Moment hierarchy for a compass-type model on the J₁–J₂ simple cubic lattice, K = (−1, −0.3)

Spins 1/2 with Pauli matrices σ = (X, Y, Z) sit on the infinite J₁–J₂ simple cubic lattice. Its 3D cell has one site (A), and A(1,0,0) is A shifted by (1,0,0) cells. Each cell's nine bonds form two symmetry classes:
class 1, K₁ = −1: x-bond A–A(1,0,0); y-bond A–A(0,1,0); z-bond A–A(0,0,1) (first neighbours, making a connected net)
class 2, K₂ = −0.3: x-bonds A–A(1,1,0), A–A(1,−1,0); y-bonds A–A(0,1,1), A–A(0,1,−1); z-bonds A–A(1,0,1), A–A(1,0,−1) (second neighbours, making separate nets)
H = Σ K σᵞᵢσᵞⱼ counts each bond once. Here γ is the bond's own axis. Bound the ground-state energy per site, e.

Bounds and proved ranges are rounded outwards (lower ends down, upper ends up). Gaps and percentages come from the printed numbers.

Let k₁, k₂ be the means of ⟨σᵞσᵞ⟩ over each class. Then e = −3k₁ − 1.8 k₂. A symmetry that permutes the bonds' axes permutes X, Y and Z with them, by a rotation that includes time reversal if the permutation is odd. Squares give a first bound. Products are symmetrized, so that anticommuting strings cancel, and a string outside H is bounded by ±1.
Call A site 0 and A(1,0,0), A(−1,0,0), A(0,1,0), A(0,−1,0), A(0,0,1), A(0,0,−1), A(1,1,0), A(1,−1,0), A(−1,1,0), A(−1,−1,0), A(0,1,1), A(0,1,−1), A(0,−1,1), A(0,−1,−1), A(1,0,1), A(1,0,−1), A(−1,0,1), A(−1,0,−1) sites 1 to 18, with T₁ = X₀X₁+X₀X₂+Y₀Y₃+Y₀Y₄+Z₀Z₅+Z₀Z₆ and T₂ = X₀X₇+X₀X₈+X₀X₉+X₀X₁₀+Y₀Y₁₁+Y₀Y₁₂+Y₀Y₁₃+Y₀Y₁₄+Z₀Z₁₅+Z₀Z₁₆+Z₀Z₁₇+Z₀Z₁₈. For V = −5.5 + T₁ + 0.3 T₂,
  0 ≤ V² = 30.25 − 11T₁ − 3.3 T₂ + T₁² + 0.6 T₁T₂ + 0.09 T₂².
On average T₁ = 6k₁, T₂ = 12k₂, T₁² ≤ 12, T₁T₂ ≤ 24 and T₂² ≤ 48, so −66k₁ − 39.6 k₂ ≥ −60.97.
Multiplying by 1/22 gives e ≥ −2.7714.

Any state bounds e from above. These repeat a unit along the given cell vectors, perhaps with commuting or disjoint gates on top, so that interval arithmetic can evaluate them on the infinite lattice.
optimized unit | repeated by | e ≤
one unentangled spin | (1,0,0) (0,1,0) (0,0,1) | −1.6 + 10⁻⁶
one spin with 9 commuting gates exp(−iθSᶻSᶻ), one a bond, in local axes | (1,0,0) (0,1,0) (0,0,1) | −1.7717
one 16-site cluster | (2,2,0) (2,−1,1) (1,−1,−2) | −1.7054
one 16-site cluster joined by four 4-site gates | (2,−1,2) (1,2,0) (1,−1,−2) | −1.7535

The matrix ⟨P†Q⟩ over any list of operators is positive semidefinite in every state. A ground state averaged over symmetries keeps its energy, so entries can be equated under translations and 24 point operations, and many vanish or coincide by spin symmetries and time reversal. Optimizing over the remaining entries, or moments, is a semidefinite program, whose dual certificate is verified in interval arithmetic. The list is centred on A, with 1 included, and reach is the sum of an operator's sites' distances from the centre, in bonds. For example, with A, A(1,0,0), A(0,1,0), A(0,0,1) as sites 0 to 3, the matrix's real part includes
P \ Q | X₀ | X₁ | iY₀Z₃ | iZ₀Y₂
X₀ | 1 | k₁ | −k₁ | k₁
X₁ | k₁ | 1 | 0 | 0
iY₀Z₃ | −k₁ | 0 | 1 | 0
iZ₀Y₂ | k₁ | 0 | 0 | 1

rung | operators added (how many) | moments | e ≥ | relative gap to −1.7717 | uncertified k₁, k₂ | seconds
1 | X, Y, Z to reach 1 (57); H's own bond strings to reach 1 (18) | 22 | −2.7713 | 56% | 0.58, 0.58 | <0.1
2 | X, Y, Z to reach 2 (279); H's own bond strings to reach 2 (78) | 183 | −2.7713 | 56% | 0.58, 0.58 | 0.2
3 | other Pauli strings on bonds to reach 1 (144) | 275 | −1.9869 | 12% | 0.45, 0.36 | 0.4
4 | H's own bond strings to reach 3 (264); other Pauli strings on bonds to reach 2 (624) | 2108 | −1.9629 | 11% | 0.44, 0.36 | 10

Starting from rung 3's −1.9869, each group of operators is either dropped or extended by one shell, and the extensions' gains were used to choose rung 4:
operators | e ≥ if dropped | next reach (how many) | moments | e ≥ if extended
X, Y, Z | −2.2193 | not run | – | –
H's own bond strings | −1.9869 | 3 (264) | 783 | −1.9869
other Pauli strings on bonds | −2.7713 | 2 (624) | 1462 | −1.9629
Dropping other Pauli strings on bonds costs most, 0.7844 or 364% of that rung's gap. Of the extensions that were run, that of other Pauli strings on bonds gains most, 0.024 or 11% of that rung's gap.

Rung 4 raises the −2.7714 worked out above to −1.9629, with a separate certificate that isn't printed. So −1.9629 ≤ e ≤ −1.7717, which is 0.1717 to 0.3629 below the unentangled state's −1.6. Minimizing and maximizing a mean under rung 3 and e ≤ −1.7717 bounds it too.
symmetry-averaged mean | rung 4, uncertified | best trial state | proved range
k₁ | 0.441 | 0.393 | 0.338 to 0.494
k₂ | 0.356 | 0.329 | 0.162 to 0.420

At other values of K₂, rung 3 and a state with commuting gates, its repeating unit and angles chosen afresh for each row, give these bounds, beside the rung's uncertified means:
K₂ | e ≥ | e ≤ | relative gap | k₁ | k₂
−0.9 | −3.3715 | −3.0228 | 12% | 0.41 | 0.40
−0.7 | −2.8968 | −2.5957 | 12% | 0.42 | 0.39
−0.5 | −2.4321 | −2.1767 | 12% | 0.43 | 0.38
−0.1 | −1.5973 | −1.3946 | 15% | 0.48 | 0.27
0.1 | −1.5973 | −1.3946 | 15% | 0.48 | −0.27
0.5 | −2.4321 | −2.1767 | 12% | 0.43 | −0.38